# Squares built from the electrons' equations of motion: 6 electrons in 5 orbitals of nitromethane

Nitromethane (CH₃NO₂, SMILES C[N+](=O)[O-], with its heavy atoms numbered from the left). Bond lengths in Å: N–O3, N–O4 1.20; C–H5 1.09. We keep 6 electrons in 5 atom-centred combinations of RHF/6-31G orbitals, and freeze the other 26. They are 1 = sp(C→H5), 2 = s(H5), 3 = p(N), 4 = p(O3), 5 = p(O4). Only the Coulomb integrals (pp|qq) are kept, and the mean field of the others is included in h. Off-diagonal elements of h that are smaller than 20 millihartree are dropped.

H = Σ h_pq E_pq + ½ Σ (pq|rs) (E_pq E_rs − δ_qr E_ps), where E_pq = a†_p↑ a_q↑ + a†_p↓ a_q↓. It is defined by these rounded integrals, in units of 10 millihartree, with h_pq = h_qp and (pq|rs) = (qp|rs) = (rs|pq). Any others are zero.
h11 = −204, h22 = −169, h33 = −244, h44 = −211, h55 = −211, h12 = −40, h13 = 10, h34 = −17, h35 = −17, h45 = 2
(11|11) = 79, (11|22) = 49, (11|33) = 32, (11|44) = 22, (11|55) = 22, (22|22) = 83, (22|33) = 24, (22|44) = 18, (22|55) = 18, (33|33) = 79, (33|44) = 38, (33|55) = 38, (44|44) = 80, (44|55) = 23, (55|55) = 80

Proved bounds are rounded outwards, and the gaps between them come from the printed numbers. Means, estimates and other approximate numbers below are rounded one at a time, so a list of them can miss its exact total in the last digit, and one that shows as zero may just be small. The bounds and gains that are used to compare choices come from unrounded coefficients, so a proof with rounded ones can differ from them. Choices that are combined are tuned again together, so their gains do not simply add.

The aim is to bound the lowest energy E of 6 electrons from below, with one pair of squares for each spin orbital. Write a1 = a_1↑, s1↓ = 2 a†_1↓ a_1↓ − 1, z1 = E_11 − 1, T12 = E_12 + E_21 and |A|² = A†A. In these terms,
H = −755 − 39.5 z1 − 18.5 z2 − 72.5 z3 − 70 z4 − 70 z5 − 40 T12 + 10 T13 − 17 T34 − 17 T35 + 2 T45 + 39.5 z1² + 41.5 z2² + 39.5 z3² + 40 z4² + 40 z5² + 49 z1 z2 + 32 z1 z3 + 22 z1 z4 + 22 z1 z5 + 24 z2 z3 + 18 z2 z4 + 18 z2 z5 + 38 z3 z4 + 38 z3 z5 + 23 z4 z5

## A trial state

For an upper bound use a Gutzwiller state ψ. Start from the determinant with these molecular orbitals, given as unnormalized combinations of orbitals 1 to 5:
two electrons in each of (20, 19, −3, 0, 0), (0, 1, 8, 20, −2) and (0, 1, 8, −2, 20)
Expand it in occupations of the original orbitals, and multiply each term by g_p for every doubly occupied p, with g = (0.95, 0.7, 0.9, 0.45, 0.45).
Summing exactly over its determinants gives, after rounding,
⟨z⟩ ≈ (0.15, −0.15, 0.13, 0.43, 0.43), with the variances (0.40, 0.39, 0.41, 0.29, 0.29)
⟨T12⟩ ≈ 1.92, ⟨T13⟩ ≈ −0.27, ⟨T34⟩ ≈ 1.32, ⟨T35⟩ ≈ 1.32, ⟨T45⟩ ≈ −0.99
and E ≤ −893.89.

## The squares

The commutator [a_p, H] is a sum of hops h_pq a_q, plus a_p times the potential of the other electrons. Take an operator of that form, with adjustable coefficients:
B_p = (φ_p + Δ_p s_p↓) a_p + Σ f_pq a_q, with φ_p = v_p + Σ Λ_pq z_q, and both sums over q ≠ p.
If B_p were exactly [a_p, H − μN], and removing an electron from p and adding one to it each cost a sharp energy w, measured from the chemical potential μ, then w a_p + B_p and w a_p† − B_p† would both annihilate the ground state. Scaling w and B_p together only changes the weight of their squares, so our w needn't be that energy. So let G_p be (|w a_p + B_p|² + |w a_p† − B_p†|²)/4w, plus the same with the spins exchanged. Its terms with six fermion operators cancel, and expanding gives
G_p = w/2 + ½ Σ f_pq (1 − Λ_pq/2w) T_pq + Δ_p (2 z_p² − 1) + (1 + Δ_p/w) φ_p z_p + (Σ f_pq² + Δ_p² + φ_p²)/2w ≥ 0.
We allow an f_pq only where h_pq isn't zero. Then f_pq + f_qp ≈ 2 h_pq would pay for a whole hop, though it is usually best to pay for only part. Each Δ_p takes 2 Δ_p z_p² out of the repulsion, and the constant is least when w² ≈ Σ f_pq² + Δ_p² + v_p². Whatever hopping is left over can still be bounded by filling levels, and whatever repulsion is left over can be dropped, so long as it stays positive.

## Using only each orbital's own repulsion

Begin with every Λ = 0. For charges that add up to zero, the repulsion is at least about 15.1 Σ z², so equal Δ could be at most about 7.6. Tuning all the coefficients numerically, and keeping the best of five attempts after rounding, gives
w1 = 42.5, B1 = (−5 + 8 s1↓) a1 − 40.1 a2 + 10.8 a3
w2 = 24, B2 = (5.4 + 6.8 s2↓) a2 − 22.6 a1
w3 = 11.9, B3 = (−3.5 + 5.4 s3↓) a3 + 3 a1 − 7 a4 − 7 a5
w4 = 21.3, B4 = (−15.5 + 14.2 s4↓) a4 − 12.6 a3 + 6.8 a5
w5 = 21.3, B5 = (−15.5 + 14.2 s5↓) a5 − 12.6 a3 + 6.8 a4

Expanded and rounded, without the terms that round to zero, these give
G1 ≈ 34.6 − 5.9 z1 − 20.1 T12 + 5.4 T13 + 16 z1²
G2 ≈ 17.4 + 6.9 z2 − 11.3 T12 + 13.6 z2²
G3 ≈ 6.8 − 5.1 z3 + 1.5 T13 − 3.5 T34 − 3.5 T35 + 10.8 z3²
G4 ≈ 11.6 − 25.8 z4 − 6.3 T34 + 3.4 T45 + 28.4 z4²
G5 ≈ 11.6 − 25.8 z5 − 6.3 T35 + 3.4 T45 + 28.4 z5²

What the unrounded G leave is
H − Σ G ≈ −837.1 − 33.6 z1 − 25.4 z2 − 67.4 z3 − 44.2 z4 − 44.2 z5 − 8.7 T12 + 3.1 T13 − 7.2 T34 − 7.2 T35 − 4.8 T45 + 23.5 z1² + 27.9 z2² + 28.7 z3² + 11.6 z4² + 11.6 z5² + 49 z1 z2 + 32 z1 z3 + 22 z1 z4 + 22 z1 z5 + 24 z2 z3 + 18 z2 z4 + 18 z2 z5 + 38 z3 z4 + 38 z3 z5 + 23 z4 z5
Exact elimination shows that its quadratic part W(z), before rounding, is nonnegative for charges that add up to zero, so we can drop the square W(z − m), with the tuned centre m = (0.09, −0.16, 0.21, 0.43, 0.43), which has the same sum as z. With the unrounded coefficients, that leaves a constant of at least −773.92 and a matrix of terms in the E_pq whose eigenvalues, rounded down, are −33.33, −19.35, −12.43, −12.43 and −1.52. Filling the lowest gives E ≥ −773.92 − 2·33.33 − 2·19.35 − 2·12.43 = −904.14.

The lower bound is at most 10.25 below the upper bound. Evaluating each nonnegative part in ψ shows where that slack lies.

| part | slack |
| --- | --- |
| G1 | 0.47 |
| G2 | 0.34 |
| G3 | 1.09 |
| G4 | 2.42 |
| G5 | 2.42 |
| the dropped square W(z − m) | 2.35 |
| the one-electron part, above its minimum | 1.16 |

## Adding the other orbitals' charges

The Δ are limited by the patterns of charges on which W nearly vanishes, and it is smallest on about (0.0, 0.0, 0.0, 1.0, −1.0). These squares make each charge fluctuate, but say nothing about how different charges are correlated, so the bound acts as if they fluctuated together in the cheapest way. A term Λ_pq lets G_p limit the covariance of z_p and z_q, so it should help most where the covariance that the bound assumes is furthest from that in ψ. The table has every pair. The last column is the gain from allowing that pair's two Λ (computed, allowing several squares for each orbital, and not proved).

| pair | covariance that the bound assumes | in ψ | gain |
| --- | --- | --- | --- |
| 1–2 | −0.37 | −0.39 | 0.37 |
| 1–3 | −0.32 | −0.01 | 0.68 |
| 1–4 | 0.15 | 0.00 | 0.11 |
| 1–5 | 0.15 | 0.00 | 0.11 |
| 2–3 | 0.30 | 0.00 | 0.94 |
| 2–4 | −0.14 | 0.00 | 0.16 |
| 2–5 | −0.14 | 0.00 | 0.16 |
| 3–4 | −0.12 | −0.20 | 0.03 |
| 3–5 | −0.12 | −0.20 | 0.03 |
| 4–5 | −0.03 | −0.09 | 0.01 |

A pair can help with others though not alone, so we start from all those in the table, and leave out each in turn, smallest gain first, if 90% of their combined gain remains. With several squares still allowed, all the pairs in the table would together gain about 1.72, and 1–2, 1–3 and 2–3 alone give 1.64 of that. Tuning again as before, with just one G for each orbital, gives
w1 = 52.9, B1 = (−6.7 + 11.3 s1↓ + 1.1 z2 + 2.2 z3) a1 − 49.3 a2 + 12 a3
w2 = 35.4, B2 = (7.5 + 16.8 s2↓ + 19.3 z1 − 0.1 z3) a2 − 24.3 a1
w3 = 13.8, B3 = (−4.7 + 6.4 s3↓ − 5.2 z1 − 6.1 z2) a3 + 3.8 a1 − 8.1 a4 − 8.1 a5
w4 = 21, B4 = (−15.3 + 14.2 s4↓) a4 − 12.4 a3 + 6.5 a5
w5 = 21, B5 = (−15.3 + 14.2 s5↓) a5 − 12.4 a3 + 6.5 a4

Expanded and rounded, without the terms that round to zero, these give
G1 ≈ 41.1 − 8.1 z1 − 0.1 z2 − 0.3 z3 − 24.4 T12 + 5.9 T13 + 22.6 z1² + 1.3 z1 z2 + 2.7 z1 z3
G2 ≈ 14 + 4.1 z1 + 11.1 z2 − 8.8 T12 + 5.3 z1² + 33.6 z2² + 28.5 z1 z2 − 0.1 z1 z3 − 0.1 z2 z3
G3 ≈ 8.1 + 1.8 z1 + 2.1 z2 − 6.9 z3 + 2.3 T13 − 4.1 T34 − 4.1 T35 + z1² + 1.3 z2² + 12.8 z3² + 2.3 z1 z2 − 7.6 z1 z3 − 8.9 z2 z3
G4 ≈ 11.3 − 25.6 z4 − 6.2 T34 + 3.3 T45 + 28.4 z4²
G5 ≈ 11.3 − 25.6 z5 − 6.2 T35 + 3.3 T45 + 28.4 z5²

What the unrounded G leave is
H − Σ G ≈ −840.9 − 37.2 z1 − 31.5 z2 − 65.3 z3 − 44.4 z4 − 44.4 z5 − 6.8 T12 + 1.9 T13 − 6.8 T34 − 6.8 T35 − 4.5 T45 + 10.7 z1² + 6.5 z2² + 26.7 z3² + 11.6 z4² + 11.6 z5² + 16.9 z1 z2 + 37 z1 z3 + 22 z1 z4 + 22 z1 z5 + 33 z2 z3 + 18 z2 z4 + 18 z2 z5 + 38 z3 z4 + 38 z3 z5 + 23 z4 z5
Exact elimination shows that its quadratic part W(z), before rounding, is nonnegative for charges that add up to zero, so we can drop the square W(z − m), with the tuned centre m = (0.1, −0.15, 0.41, 0.32, 0.32), which has the same sum as z. With the unrounded coefficients, that leaves a constant of at least −794.76 and a matrix of terms in the E_pq whose eigenvalues, rounded down, are −29.37, −14.51, −10, −10 and −0.63. Filling the lowest gives E ≥ −794.76 − 2·29.37 − 2·14.51 − 2·10 = −902.52.

The lower bound is at most 8.63 below the upper bound. Evaluating each nonnegative part in ψ shows where that slack lies.

| part | slack |
| --- | --- |
| G1 | 0.46 |
| G2 | 0.57 |
| G3 | 1.42 |
| G4 | 2.49 |
| G5 | 2.49 |
| the dropped square W(z − m) | 0.25 |
| the one-electron part, above its minimum | 0.95 |

## Result

So −902.52 ≤ E ≤ −893.89 is proved for this Hamiltonian. The window is 8.63 wide (about 86 millihartree). Diagonalizing in floating point gives E ≈ −894.01, which isn't part of the proof.

# The same method for 6 electrons in 5 orbitals of nitromethane with its C–H5, C–H6 and C–H7 bonds stretched to 1.65 Å

Nitromethane (CH₃NO₂, SMILES C[N+](=O)[O-], with its heavy atoms numbered from the left), with its C–H5, C–H6 and C–H7 bonds stretched from 1.09 to 1.65 Å. Bond lengths in Å: N–O3, N–O4 1.21. We keep 6 electrons in 5 atom-centred combinations of RHF/6-31G orbitals, and freeze the other 26. They are 1 = sp(C→H5), 2 = s(H5), 3 = p(N), 4 = p(O3), 5 = p(O4). Only the Coulomb integrals (pp|qq) are kept, and the mean field of the others is included in h.

H = Σ h_pq E_pq + ½ Σ (pq|rs) (E_pq E_rs − δ_qr E_ps), where E_pq = a†_p↑ a_q↑ + a†_p↓ a_q↓. It is defined by these rounded integrals, in units of 10 millihartree, with h_pq = h_qp and (pq|rs) = (qp|rs) = (rs|pq). Any others are zero.
h11 = −192, h22 = −159, h33 = −240, h44 = −210, h55 = −210, h12 = −18, h13 = 10, h34 = −17, h35 = −17, h45 = 2
(11|11) = 71, (11|22) = 37, (11|33) = 31, (11|44) = 21, (11|55) = 21, (22|22) = 70, (22|33) = 21, (22|44) = 17, (22|55) = 17, (33|33) = 78, (33|44) = 38, (33|55) = 38, (44|44) = 80, (44|55) = 23, (55|55) = 80

The aim is to bound the lowest energy E of 6 electrons from below, with one pair of squares for each spin orbital. Write a1 = a_1↑, s1↓ = 2 a†_1↓ a_1↓ − 1, z1 = E_11 − 1, T12 = E_12 + E_21 and |A|² = A†A. In these terms,
H = −747 − 46.5 z1 − 32 z2 − 73 z3 − 71 z4 − 71 z5 − 18 T12 + 10 T13 − 17 T34 − 17 T35 + 2 T45 + 35.5 z1² + 35 z2² + 39 z3² + 40 z4² + 40 z5² + 37 z1 z2 + 31 z1 z3 + 21 z1 z4 + 21 z1 z5 + 21 z2 z3 + 17 z2 z4 + 17 z2 z5 + 38 z3 z4 + 38 z3 z5 + 23 z4 z5

## A trial state

For an upper bound use a Gutzwiller state ψ. Start from the determinant with these molecular orbitals, given as unnormalized combinations of orbitals 1 to 5:
two electrons in each of (22, 25, −4, 0, 0), (0, 3, 19, 50, −5) and (0, 3, 19, −5, 50)
Expand it in occupations of the original orbitals, and multiply each term by g_p for every doubly occupied p, with g = (0.9, 0.45, 0.9, 0.45, 0.45).
Summing exactly over its determinants gives, after rounding,
⟨z⟩ ≈ (0.11, −0.12, 0.10, 0.46, 0.46), with the variances (0.30, 0.29, 0.41, 0.29, 0.29)
⟨T12⟩ ≈ 1.78, ⟨T13⟩ ≈ −0.31, ⟨T34⟩ ≈ 1.32, ⟨T35⟩ ≈ 1.32, ⟨T45⟩ ≈ −0.96
and E ≤ −844.22.

## Using only each orbital's own repulsion

Begin with every Λ = 0. For charges that add up to zero, the repulsion is at least about 15.2 Σ z², so equal Δ could be at most about 7.6. Tuning all the coefficients numerically, and keeping the best of five attempts after rounding, gives
w1 = 26.8, B1 = (−4.3 + 9.4 s1↓) a1 − 22.9 a2 + 10 a3
w2 = 10.1, B2 = (1.7 + 5.2 s2↓) a2 − 8.6 a1
w3 = 14.5, B3 = (−3.3 + 5 s3↓) a3 + 5.4 a1 − 8.7 a4 − 8.7 a5
w4 = 20.7, B4 = (−14.3 + 14.2 s4↓) a4 − 12.4 a3 + 5.9 a5
w5 = 20.7, B5 = (−14.3 + 14.2 s5↓) a5 − 12.4 a3 + 5.9 a4

Expanded and rounded, without the terms that round to zero, these give
G1 ≈ 17.6 − 5.8 z1 − 11.5 T12 + 5 T13 + 18.8 z1²
G2 ≈ 5 + 2.6 z2 − 4.3 T12 + 10.4 z2²
G3 ≈ 9.7 − 4.4 z3 + 2.7 T13 − 4.4 T34 − 4.4 T35 + 10 z3²
G4 ≈ 10.5 − 24.1 z4 − 6.2 T34 + 3 T45 + 28.4 z4²
G5 ≈ 10.5 − 24.1 z5 − 6.2 T35 + 3 T45 + 28.4 z5²

What the unrounded G leave is
H − Σ G ≈ −800.4 − 40.7 z1 − 34.6 z2 − 68.6 z3 − 46.9 z4 − 46.9 z5 − 2.3 T12 + 2.3 T13 − 6.5 T34 − 6.5 T35 − 3.9 T45 + 16.7 z1² + 24.6 z2² + 29 z3² + 11.6 z4² + 11.6 z5² + 37 z1 z2 + 31 z1 z3 + 21 z1 z4 + 21 z1 z5 + 21 z2 z3 + 17 z2 z4 + 17 z2 z5 + 38 z3 z4 + 38 z3 z5 + 23 z4 z5
Exact elimination shows that its quadratic part W(z), before rounding, is nonnegative for charges that add up to zero, so we can drop the square W(z − m), with the tuned centre m = (0.1, −0.09, 0.17, 0.41, 0.41), which has the same sum as z. With the unrounded coefficients, that leaves a constant of at least −710.84 and a matrix of terms in the E_pq whose eigenvalues, rounded down, are −34.91, −20.48, −17.02, −16.94 and −14.83. Filling the lowest gives E ≥ −710.84 − 2·34.91 − 2·20.48 − 2·17.02 = −855.66.

The lower bound is at most 11.44 below the upper bound.

| part | slack |
| --- | --- |
| G1 | 0.91 |
| G2 | 0.20 |
| G3 | 1.18 |
| G4 | 2.66 |
| G5 | 2.66 |
| the dropped square W(z − m) | 2.65 |
| the one-electron part, above its minimum | 1.17 |
| rounding of the total and of the rows above | 0.01 |

## Adding the other orbitals' charges

The Δ are limited by the patterns of charges on which W nearly vanishes, and it is smallest on about (0.0, 0.0, 0.0, 1.0, −1.0). The table has every pair. The last column is the gain from allowing that pair's two Λ (computed, allowing several squares for each orbital, and not proved).

| pair | covariance that the bound assumes | in ψ | gain |
| --- | --- | --- | --- |
| 1–2 | −0.28 | −0.28 | 0.34 |
| 1–3 | −0.32 | −0.01 | 0.54 |
| 1–4 | 0.14 | 0.00 | 0.10 |
| 1–5 | 0.14 | 0.00 | 0.10 |
| 2–3 | 0.28 | 0.00 | 1.15 |
| 2–4 | −0.12 | 0.00 | 0.23 |
| 2–5 | −0.12 | 0.00 | 0.23 |
| 3–4 | −0.14 | −0.20 | 0.08 |
| 3–5 | −0.14 | −0.20 | 0.08 |
| 4–5 | −0.01 | −0.09 | 0.06 |

A pair can help with others though not alone, so we start from all those in the table, and leave out each in turn, smallest gain first, if 90% of their combined gain remains. With several squares still allowed, all the pairs in the table would together gain about 2.39, and 1–2, 1–3 and 2–3 alone give 2.21 of that. Tuning again as before, with just one G for each orbital, gives
w1 = 19.5, B1 = (−4.8 + 3.8 s1↓ − 15.4 z2 + 1.8 z3) a1 − 23.1 a2 + 6.9 a3
w2 = 1.9, B2 = (0.2 + 1.2 s2↓ + 1.1 z1) a2 − 1.1 a1
w3 = 18.9, B3 = (−4.7 + 6.1 s3↓ − 7.7 z1 − 9.7 z2) a3 + 8.4 a1 − 11.2 a4 − 11.2 a5
w4 = 20.2, B4 = (−14.1 + 14.2 s4↓) a4 − 12 a3 + 5.4 a5
w5 = 20.2, B5 = (−14.1 + 14.2 s5↓) a5 − 12 a3 + 5.4 a4

Expanded and rounded, without the terms that round to zero, these give
G1 ≈ 21.8 − 5.7 z1 + 3.8 z2 − 0.4 z3 − 16.1 T12 + 3.3 T13 + 7.6 z1² + 6.1 z2² + 0.1 z3² − 18.4 z1 z2 + 2.2 z1 z3 − 1.4 z2 z3
G2 ≈ 0.5 + 0.1 z1 + 0.3 z2 − 0.4 T12 + 0.3 z1² + 2.4 z2² + 1.8 z1 z2
G3 ≈ 13.4 + 1.9 z1 + 2.4 z2 − 6.2 z3 + 5.1 T13 − 5.6 T34 − 5.6 T35 + 1.6 z1² + 2.5 z2² + 12.2 z3² + 4 z1 z2 − 10.2 z1 z3 − 12.8 z2 z3
G4 ≈ 10.1 − 24 z4 − 6 T34 + 2.7 T45 + 28.4 z4²
G5 ≈ 10.1 − 24 z5 − 6 T35 + 2.7 T45 + 28.4 z5²

What the unrounded G leave is
H − Σ G ≈ −802.9 − 42.8 z1 − 38.5 z2 − 66.3 z3 − 47 z4 − 47 z5 − 1.5 T12 + 1.7 T13 − 5.4 T34 − 5.4 T35 − 3.4 T45 + 26 z1² + 24 z2² + 26.7 z3² + 11.6 z4² + 11.6 z5² + 49.7 z1 z2 + 39 z1 z3 + 21 z1 z4 + 21 z1 z5 + 35.3 z2 z3 + 17 z2 z4 + 17 z2 z5 + 38 z3 z4 + 38 z3 z5 + 23 z4 z5
Exact elimination shows that its quadratic part W(z), before rounding, is nonnegative for charges that add up to zero, so we can drop the square W(z − m), with the tuned centre m = (0.11, −0.11, 0.2, 0.4, 0.4), which has the same sum as z. With the unrounded coefficients, that leaves a constant of at least −716.47 and a matrix of terms in the E_pq whose eigenvalues, rounded down, are −32.11, −19.51, −17.12, −17.07 and −15.61. Filling the lowest gives E ≥ −716.47 − 2·32.11 − 2·19.51 − 2·17.12 = −853.95.

The lower bound is at most 9.73 below the upper bound.

| part | slack |
| --- | --- |
| G1 | 0.69 |
| G2 | 0.04 |
| G3 | 1.80 |
| G4 | 2.80 |
| G5 | 2.80 |
| the dropped square W(z − m) | 0.64 |
| the one-electron part, above its minimum | 0.98 |
| rounding of the total and of the rows above | −0.02 |

## Result

So −853.95 ≤ E ≤ −844.22 is proved for this Hamiltonian. The window is 9.73 wide (about 97 millihartree). Diagonalizing in floating point gives E ≈ −844.39, which isn't part of the proof.

# The same method for 6 electrons in 5 orbitals of nitromethane with its C–H5, C–H6 and C–H7 bonds stretched to 2.30 Å

Nitromethane (CH₃NO₂, SMILES C[N+](=O)[O-], with its heavy atoms numbered from the left), with its C–H5, C–H6 and C–H7 bonds stretched from 1.09 to 2.30 Å. Bond lengths in Å: N–O3, N–O4 1.20. We keep 6 electrons in 5 atom-centred combinations of RHF/6-31G orbitals, and freeze the other 26. They are 1 = p(C→H5), 2 = s(H5), 3 = p(N), 4 = p(O3), 5 = p(O4). Only the Coulomb integrals (pp|qq) are kept, and the mean field of the others is included in h. Off-diagonal elements of h that are smaller than 20 millihartree are dropped.

H = Σ h_pq E_pq + ½ Σ (pq|rs) (E_pq E_rs − δ_qr E_ps), where E_pq = a†_p↑ a_q↑ + a†_p↓ a_q↓. It is defined by these rounded integrals, in units of 10 millihartree, with h_pq = h_qp and (pq|rs) = (qp|rs) = (rs|pq). Any others are zero.
h11 = −162, h22 = −134, h33 = −238, h44 = −208, h55 = −208, h12 = −6, h13 = 10, h34 = −17, h35 = −17, h45 = 2
(11|11) = 51, (11|22) = 25, (11|33) = 30, (11|44) = 21, (11|55) = 21, (22|22) = 61, (22|33) = 18, (22|44) = 15, (22|55) = 15, (33|33) = 79, (33|44) = 38, (33|55) = 38, (44|44) = 80, (44|55) = 23, (55|55) = 80

The aim is to bound the lowest energy E of 6 electrons from below, with one pair of squares for each spin orbital. Write a1 = a_1↑, s1↓ = 2 a†_1↓ a_1↓ − 1, z1 = E_11 − 1, T12 = E_12 + E_21 and |A|² = A†A. In these terms,
H = −706 − 39.5 z1 − 30.5 z2 − 74.5 z3 − 71 z4 − 71 z5 − 6 T12 + 10 T13 − 17 T34 − 17 T35 + 2 T45 + 25.5 z1² + 30.5 z2² + 39.5 z3² + 40 z4² + 40 z5² + 25 z1 z2 + 30 z1 z3 + 21 z1 z4 + 21 z1 z5 + 18 z2 z3 + 15 z2 z4 + 15 z2 z5 + 38 z3 z4 + 38 z3 z5 + 23 z4 z5

## A trial state

For an upper bound use a Gutzwiller state ψ. Start from the determinant with these molecular orbitals, given as unnormalized combinations of orbitals 1 to 5:
two electrons in each of (22, 50, −9, −2, −2), (−1, 6, 20, 50, −5) and (−1, 6, 20, −5, 50)
Expand it in occupations of the original orbitals, and multiply each term by g_p for every doubly occupied p, with g = (0.85, 0.15, 0.9, 0.4, 0.4).
Summing exactly over its determinants gives, after rounding,
⟨z⟩ ≈ (−0.02, 0.00, 0.23, 0.40, 0.40), with the variances (0.15, 0.11, 0.40, 0.28, 0.28)
⟨T12⟩ ≈ 1.24, ⟨T13⟩ ≈ −0.44, ⟨T34⟩ ≈ 1.25, ⟨T35⟩ ≈ 1.25, ⟨T45⟩ ≈ −1.01
and E ≤ −784.48.

## Using only each orbital's own repulsion

Begin with every Λ = 0. For charges that add up to zero, the repulsion is at least about 13.2 Σ z², so equal Δ could be at most about 6.6. Tuning all the coefficients numerically, and keeping the best of five attempts after rounding, gives
w1 = 11.4, B1 = (6.9 s1↓) a1 − 7.2 a2 + 5.6 a3
w2 = 7.5, B2 = (0.7 + 5.8 s2↓) a2 − 4.8 a1
w3 = 21.5, B3 = (−6 + 6 s3↓) a3 + 10.5 a1 − 12.2 a4 − 12.2 a5
w4 = 18.3, B4 = (−13.3 + 13.4 s4↓) a4 − 10.4 a3 + 4.6 a5
w5 = 18.3, B5 = (−13.3 + 13.4 s5↓) a5 − 10.4 a3 + 4.6 a4

Expanded and rounded, without the terms that round to zero, these give
G1 ≈ 4.5 − 3.6 T12 + 2.8 T13 + 13.8 z1²
G2 ≈ 1.8 + 1.2 z2 − 2.4 T12 + 11.6 z2²
G3 ≈ 15.9 − 7.7 z3 + 5.3 T13 − 6.1 T34 − 6.1 T35 + 12 z3²
G4 ≈ 9 − 23 z4 − 5.2 T34 + 2.3 T45 + 26.8 z4²
G5 ≈ 9 − 23 z5 − 5.2 T35 + 2.3 T45 + 26.8 z5²

What the unrounded G leave is
H − Σ G ≈ −746.3 − 39.5 z1 − 31.7 z2 − 66.8 z3 − 48 z4 − 48 z5 + 2 T13 − 5.7 T34 − 5.7 T35 − 2.6 T45 + 11.7 z1² + 18.9 z2² + 27.5 z3² + 13.2 z4² + 13.2 z5² + 25 z1 z2 + 30 z1 z3 + 21 z1 z4 + 21 z1 z5 + 18 z2 z3 + 15 z2 z4 + 15 z2 z5 + 38 z3 z4 + 38 z3 z5 + 23 z4 z5
Exact elimination shows that its quadratic part W(z), before rounding, is nonnegative for charges that add up to zero, so we can drop the square W(z − m), with the tuned centre m = (0.45, −0.22, 0.27, 0.25, 0.25), which has the same sum as z. With the unrounded coefficients, that leaves a constant of at least −668.79 and a matrix of terms in the E_pq whose eigenvalues, rounded down, are −30.87, −16.61, −16.56, −16.45 and −13.69. Filling the lowest gives E ≥ −668.79 − 2·30.87 − 2·16.61 − 2·16.56 = −796.87.

The lower bound is at most 12.39 below the upper bound.

| part | slack |
| --- | --- |
| G1 | 0.95 |
| G2 | 0.13 |
| G3 | 1.96 |
| G4 | 2.88 |
| G5 | 2.88 |
| the dropped square W(z − m) | 2.40 |
| the one-electron part, above its minimum | 1.17 |
| rounding of the total and of the rows above | 0.02 |

## Adding the other orbitals' charges

The Δ are limited by the patterns of charges on which W nearly vanishes, and it is smallest on about (0.4, 0.2, 1.0, −0.8, −0.8). The table has every pair. The last column is the gain from allowing that pair's two Λ (computed, allowing several squares for each orbital, and not proved).

| pair | covariance that the bound assumes | in ψ | gain |
| --- | --- | --- | --- |
| 1–2 | −0.13 | −0.11 | 0.08 |
| 1–3 | −0.15 | −0.03 | 0.11 |
| 1–4 | 0.04 | −0.01 | 0.04 |
| 1–5 | 0.04 | −0.01 | 0.04 |
| 2–3 | 0.17 | 0.00 | 0.69 |
| 2–4 | −0.08 | 0.00 | 0.25 |
| 2–5 | −0.08 | 0.00 | 0.25 |
| 3–4 | −0.18 | −0.19 | 0.25 |
| 3–5 | −0.18 | −0.19 | 0.25 |
| 4–5 | 0.11 | −0.09 | 0.37 |

A pair can help with others though not alone, so we start from all those in the table, and leave out each in turn, smallest gain first, if 90% of their combined gain remains. With several squares still allowed, all the pairs in the table would together gain about 2.05, and 2–3, 2–4, 2–5, 3–5 and 4–5 alone give 1.86 of that. Tuning again as before, with just one G for each orbital, gives
w1 = 12.1, B1 = (0.2 + 8 s1↓) a1 − 7 a2 + 5.6 a3
w2 = 8.6, B2 = (8.1 + 7 s2↓ − 6.2 z3 − 7.4 z4 − 6.7 z5) a2 − 5 a1
w3 = 27.3, B3 = (−6.2 + 8 s3↓ − 5.5 z2 − 4.7 z5) a3 + 12.7 a1 − 15.4 a4 − 16.7 a5
w4 = 17.1, B4 = (−10.4 + 12.5 s4↓ + 0.5 z2 − 4.6 z5) a4 − 9.7 a3 + 4.7 a5
w5 = 16, B5 = (−13.2 + 12.2 s5↓ − 0.6 z2 + 3.8 z3 + z4) a5 − 8 a3 + 3.8 a4

Expanded and rounded, without the terms that round to zero, these give
G1 ≈ 4 + 0.3 z1 − 3.5 T12 + 2.8 T13 + 16 z1²
G2 ≈ 5.4 + 14.7 z2 − 5.8 z3 − 7 z4 − 6.3 z5 − 2.5 T12 + 14 z2² + 2.2 z3² + 3.2 z4² + 2.6 z5² − 11.2 z2 z3 − 13.4 z2 z4 − 12.2 z2 z5 + 5.3 z3 z4 + 4.8 z3 z5 + 5.8 z4 z5
G3 ≈ 19.9 + 1.2 z2 − 8 z3 + 1.1 z5 + 6.4 T13 − 7.7 T34 − 9.1 T35 + 0.6 z2² + 16 z3² + 0.4 z5² − 7.1 z2 z3 + 0.9 z2 z5 − 6.1 z3 z5
G4 ≈ 7.2 − 0.3 z2 − 18 z4 + 2.8 z5 − 4.9 T34 + 2.7 T45 + 25 z4² + 0.6 z5² + 0.9 z2 z4 − 0.1 z2 z5 − 8 z4 z5
G5 ≈ 8.3 + 0.5 z2 − 3.1 z3 − 0.8 z4 − 23.3 z5 − 3.5 T35 + 1.8 T45 + 0.5 z3² + 24.4 z5² − 0.1 z2 z3 − 1.1 z2 z5 + 0.2 z3 z4 + 6.7 z3 z5 + 1.8 z4 z5

What the unrounded G leave is
H − Σ G ≈ −750.9 − 39.8 z1 − 46.6 z2 − 57.5 z3 − 45.2 z4 − 45.3 z5 + 0.9 T13 − 4.5 T34 − 4.4 T35 − 2.5 T45 + 9.5 z1² + 15.9 z2² + 20.8 z3² + 11.8 z4² + 12 z5² + 25 z1 z2 + 30 z1 z3 + 21 z1 z4 + 21 z1 z5 + 36.5 z2 z3 + 27.6 z2 z4 + 27.4 z2 z5 + 32.4 z3 z4 + 32.5 z3 z5 + 23.4 z4 z5
Exact elimination shows that its quadratic part W(z), before rounding, is nonnegative for charges that add up to zero, so we can drop the square W(z − m), with the tuned centre m = (0.02, −0.22, 0.25, 0.64, 0.31), which has the same sum as z. With the unrounded coefficients, that leaves a constant of at least −664.2 and a matrix of terms in the E_pq whose eigenvalues, rounded down, are −29.59, −17.87, −17.87, −17.87 and −16.62. Filling the lowest gives E ≥ −664.2 − 2·29.59 − 2·17.87 − 2·17.87 = −794.86.

The lower bound is at most 10.38 below the upper bound.

| part | slack |
| --- | --- |
| G1 | 0.88 |
| G2 | 0.44 |
| G3 | 2.75 |
| G4 | 3.12 |
| G5 | 2.27 |
| the dropped square W(z − m) | 0.17 |
| the one-electron part, above its minimum | 0.74 |
| rounding of the total and of the rows above | 0.01 |

## Result

So −794.86 ≤ E ≤ −784.48 is proved for this Hamiltonian. The window is 10.38 wide (about 104 millihartree). Diagonalizing in floating point gives E ≈ −784.74, which isn't part of the proof.